Limits on short-range order in an alloy on the honeycomb bilayer

The infinite honeycomb bilayer consists of the integer points (x, y, z) with z = 0 or 1 and x − y not divisible by 3, with metric R² = x² + xy + y² + z². A fraction θ of the sites hold solute atoms (n = 1), and the rest host atoms (n = 0). Each symmetry class of pairs has a mean P = ⟨nᵢnⱼ⟩ and a Warren–Cowley parameter α = (P − θ²)/(θ − θ²).

class | R² | example | pairs per site
1 | 1 | (1,0,0) to (0,1,0), Δz = 0 | 3/2
1′ | 1 | (1,0,0) to (1,0,1), Δz = ±1 | 1/2
2 | 2 | (0,1,0) to (1,0,1) | 3/2

Bound α₂ from both sides, over all arrangements with (θ, α₁, α₁′) = (2/5, −0.05, −0.35), (1/6, 0.05, 0.05) or (1/3, −0.3, 0.3).

An inequality that holds in every state of a small cluster can be averaged over all the cluster's symmetry images. That makes it a linear constraint on the moments (θ, P₁, P₁′, P₂) in any configuration, periodic or not. Below, a, b, c, … are the values on a cluster's sites, in order, and brackets give the classes of their pairs. Coexisting domains of periodic structures attain any weighted mean of their moments.

For (2/5, −0.05, −0.35), P = (4 + 6α)/25.
Trivially P₁ ≥ 0, so α₁ ≥ −2/3. Let I be the pure host, with moments (0, 0, 0, 0). Let II be solute atoms only where x − y + z ≡ 2 mod 3 (4-site cell), with moments (1/2, 0, 0, 1/2). The mixture (1/5) I + (4/5) II attains it.
On the pair a (1,0,0), b (0,1,0) [in class 1], L₁ = ⟨a(1−b)⟩ = θ − P₁ ≥ 0.
P₁ = θ − L₁ ≤ 2/5, so α₁ ≤ 1. Let III be the pure solute, with moments (1, 1, 1, 1). The mixture (3/5) I + (2/5) III attains it.

Now fix α₁ = −0.05, so that P₁ = 37/250.
Trivially P₁′ ≥ 0, so α₁′ ≥ −2/3. Let IV be solute atoms only at (1,0,0), (0,1,0), (−5,2,0), (0,2,0), (0,5,0), (1,−6,1), (0,−5,1), (2,0,1), (4,0,1), (0,4,1), with periods (1,1,0), (−7,8,0) (20-site cell), with moments (1/2, 4/15, 0, 7/30). The mixture (1/5) I + (49/200) II + (111/200) IV attains it.
On (1,0,0), (1,0,1) [in class 1′], L₂ = ⟨b(1−a)⟩ = θ − P₁′ ≥ 0.
P₁′ = θ − L₂ ≤ 2/5, so α₁′ ≤ 1. Let V be solute atoms only where x − y ≡ 2 mod 3 (4-site cell), with moments (1/2, 0, 1/2, 0). The mixture (87/250) I + (63/125) V + (37/250) III attains it.

Now fix α₁′ = −0.35, so that P₁ = 37/250 and P₁′ = 19/250.
On the square a (1,0,0), b (0,1,0), c (1,0,1), d (0,1,1) [ab, cd in class 1; ac, bd in 1′; ad, bc in 2], the integer N = a+b+c+d has ⟨N⟩ = 4θ and ⟨N²⟩ = 4θ + 4P₁ + 4P₁′ + 4P₂, so (N−1)(N−2) ≥ 0 gives L₃ = 1 − 4θ + 2P₁ + 2P₁′ + 2P₂ ≥ 0.
P₂ = (4θ + L₃ − 1 − 2P₁ − 2P₁′)/2 ≥ 19/250, so α₂ ≥ −7/20. Let VI be solute atoms only where x − y − z ≡ 2 mod 3 (4-site cell), with moments (1/4, 0, 0, 0). Let VII be solute atoms only where z ≡ 1 mod 2 (4-site cell), with moments (1/2, 1/2, 0, 0). The mixture (2/5) VI + (19/125) II + (19/125) V + (37/125) VII attains it.
On (1,0,0), (0,1,0), (1,0,1) [ab in 1; ac in 1′; bc in 2], (a−b+c)(a−b+c−1) ≥ 0 gives L₄ = θ − P₁ + P₁′ − P₂ ≥ 0.
P₂ = θ − P₁ + P₁′ − L₄ ≤ 41/125, so α₂ ≤ 7/10. The mixture (69/250) I + (63/125) II + (18/125) VII + (19/250) III attains it. These bounds on α₂ span 63% of a lone pair's range, −2/3 to 1.

For (1/6, 0.05, 0.05), P = (1 + 5α)/36, so P₁ = 5/144 and P₁′ = 5/144.
Trivially P₂ ≥ 0, so α₂ ≥ −1/5. The mixture (17/36) I + (7/18) VI + (5/72) V + (5/72) VII attains it.
P₂ = θ − P₁ + P₁′ − L₄ ≤ 1/6, so α₂ ≤ 1. The mixture (101/144) I + (19/72) II + (5/144) III attains it. These bounds on α₂ span 100% of a lone pair's range, −1/5 to 1.

For (1/3, −0.3, 0.3), P = (1 + 2α)/9, so P₁ = 2/45 and P₁′ = 8/45.
Trivially P₂ ≥ 0, so α₂ ≥ −1/2. The mixture (1/9) I + (4/9) VI + (16/45) V + (4/45) VII attains it.
On the sites of L₄, (a+b−c)(a+b−c−1) ≥ 0 gives L₅ = θ + P₁ − P₁′ − P₂ ≥ 0.
P₂ = θ + P₁ − P₁′ − L₅ ≤ 1/5, so α₂ ≤ 2/5. The mixture (17/45) I + (14/45) II + (4/15) V + (2/45) III attains it. These bounds on α₂ span 60% of a lone pair's range, −1/2 to 1.

The searches whose results were kept took 0.01 s, with candidate clusters and inequalities already listed.